Is there a complete gap above band 2 of a hexagonal lattice with plane group p6?

An atom in the infinite continuum has H = −∇² + V with

V = 1.5 [cos x + cos y + cos(x − y)] + 0.6 [cos(3x − y) + cos(2x − 3y) + cos(x + 2y)].

The coordinates are the phases bᵢ·r of the cell's reciprocal basis, so ∇² = ∂x² + ∂x∂y + ∂y², with energies in units of ħ²b₁²/2m. Reciprocal vectors G = (h, j) have integer entries, and |G|² = h² + hj + j². Bound Δ = min E₃(k) − max E₂(k), over the whole Brillouin zone of the primitive cell.

Bounds are rounded outwards (lower ones down, upper ones up), and squared distances are rounded up. Percentages and bounds on Δ come from the printed numbers, unless marked “before rounding” or “by slope”.

Term by term V ≥ −(1.5×3 + 0.6×3) = −6.3, and subdividing the cell proves V ≥ v = −3.16. Treated as separate oscillators (uncertified), the wells give Δ ≈ 2.9.

well at (in units of π) | per primitive cell | V | curvatures κ | quanta √(2κ) | lowest level
(2/3, 4/3) | 2 | −3.15 | 4.28, 4.28 | 2.93, 2.93 | −0.22

Symmetry and time reversal leave 1/6 of the zone, a triangle with corners Γ = (0, 0), K′ = (2/3, −1/3) and K = (1/3, 1/3), where |k|² ≤ 1/3. Plane waves up to a cutoff give upper bounds. On the rest H(k) ≥ d(G) = (|G| − |k|max)² − 3.16. If every d exceeds −0.1, subtracting Σ V|G⟩⟨G|V/(d + 0.1) over them (Schur) gives a lower matrix, whose levels below −0.1 are lower bounds at every k. Where a coarse search puts the edges, the two matrices give:

G² up to | waves | least d | E₂ at Γ | E₃ at K′
3 | 13 | (√4 − 0.577)² − 3.16 ≈ −1.1 | ≤ −0.525, no lower bound | ≤ −0.039, no lower bound
4 | 19 | (√7 − 0.577)² − 3.16 ≈ 1.1 | [−1.066, −0.746] | [−0.582, −0.095]
13 | 55 | (√16 − 0.577)² − 3.16 ≈ 8.6 | [−0.8102, −0.8083] | [−0.2012, −0.1942]
27 | 97 | (√28 − 0.577)² − 3.16 ≈ 19.1 | [−0.809369, −0.809318] | [−0.199122, −0.199028]

With 97 waves, the symmetry points and corners show that Δ ≤ −0.199 + 0.81 = 0.611:

k | levels for V = 0 | lower bands, roughly | E₂ | E₃
Γ | 0, 1 (×6) | −1.26 | [−0.810, −0.809] | [−0.176, −0.175]
M = (1/2, 0) | 1/4 (×2), 3/4 (×2) | −1.15 | [−1.024, −1.023] | [−0.191, −0.190]
K′ | 1/3 (×3) | −1.09 | [−1.095, −1.093] | [−0.200, −0.199]

In between, use that H(k) − |k|² is affine in k. Cut the domain into six cells and freeze the two lowest states of each centre. Their top Ritz value is at least E₂ and convex in k, so the corners prove E₂ ≤ −0.797:

corners | top Ritz value there
Γ, (1/12, −1/24), (1/12, 1/12) | −0.797, −0.813, −0.828
(1/12, −1/24), (1/6, −1/12), (1/12, 1/12) | −0.813, −0.837, −0.827
(1/12, 1/12), (1/6, −1/12), (1/6, 1/6) | −0.843, −0.807, −0.906
(1/6, −1/12), (1/3, −1/6), (1/6, 1/6) | −0.829, −0.901, −0.867
(1/6, 1/6), (1/3, −1/6), K | −0.920, −0.811, −1.022
(1/3, −1/6), K′, K | −0.888, −0.989, −0.876

For E₃, cut the domain afresh, and in each cell add to the lower matrix a large multiple of the projector on the centre's two lowest states. That has rank two, so the least eigenvalue μ is still at most E₃. For any point c, μ − |k − c|² is concave in k, so its least value at the corners bounds the whole cell. With rounded entries this gives E₃ ≥ −0.253:

corners | μ there | c | squared distance to c | least difference
Γ, (1/3, −1/6), (1/6, 1/6) | −0.238, −0.209, −0.212 | (0.11, 0.01) | 0.014, 0.042, 0.037 | −0.252
(1/6, 1/6), (1/3, −1/6), (1/3, 1/12) | −0.217, −0.240, −0.193 | (0.27, −0.05) | 0.036, 0.011, 0.031 | −0.253
(1/6, 1/6), (1/3, 1/12), K | −0.192, −0.205, −0.219 | (0.3, 0.25) | 0.036, 0.024, 0.011 | −0.230
(1/3, −1/6), (1/2, 0), (1/3, 1/12) | −0.228, −0.192, −0.206 | (0.36, −0.1) | 0.007, 0.044, 0.030 | −0.236
(1/3, −1/6), K′, (1/2, 0) | −0.200, −0.222, −0.226 | (0.54, −0.16) | 0.045, 0.025, 0.021 | −0.247
(1/3, 1/12), (1/2, 0), K | −0.194, −0.214, −0.230 | (0.4, 0.2) | 0.026, 0.030, 0.014 | −0.244

Conversely, E₂ ≥ −0.809369 at Γ and E₃ ≤ −0.199028 at K′, so Δ ≤ 0.610341. The slack is the distance to that, as a share of its size. Now bisect the worst cell repeatedly, each half keeping its parent's bound if that is better. Here the corner values and distances aren't rounded. For comparison, the last column uses only that √(E + 3.16) has slope at most 1 in k, with at least as many cells.

cells | max E₂ ≤ | min E₃ ≥ | Δ ≥ | slack | time | Δ ≥, by slope
1 + 1 | −0.639 | −0.415 | 0.224 | 63% | 8 ms | −1.365
6 + 6 | −0.797 | −0.251 | 0.546 | 11% | 62 ms | −0.434
24 + 24 | −0.809 | −0.210 | 0.599 | 1.9% | 0.4 s | 0.113
24 + 100 | −0.80931 | −0.19934 | 0.60997 | 0.061% | 0.99 s | 0.407
24 + 400 | −0.80931 | −0.19913 | 0.61018 | 0.026% | 3.5 s | 0.524

So 0.61018 ≤ Δ ≤ 0.610341, and the gap is complete. Before rounding, the cutoff's uncertainty in the two levels behind the upper bound makes up nearly all of this interval. Discarding the cells whose bounds rule them out puts the maximum within 0.0091 of Γ and the minimum within 0.14 of K′, up to symmetry, so the gap is indirect. The oscillator estimate is about 4.8 times the gap.

The same proof at other depths gives:

V scaled by | max E₂ | min E₃ | Δ
0.25 | [0.599, 0.600] | [0.519, 0.520] | [−0.081, −0.079]
0.5 | [0.158, 0.159] | [0.396, 0.398] | [0.237, 0.240]
0.75 | [−0.314, −0.313] | [0.130, 0.131] | [0.443, 0.445]
1 | [−0.809369, −0.80931] | [−0.19913, −0.199028] | [0.61018, 0.610341]

The gap opens between 0.25 and 0.5 times this depth.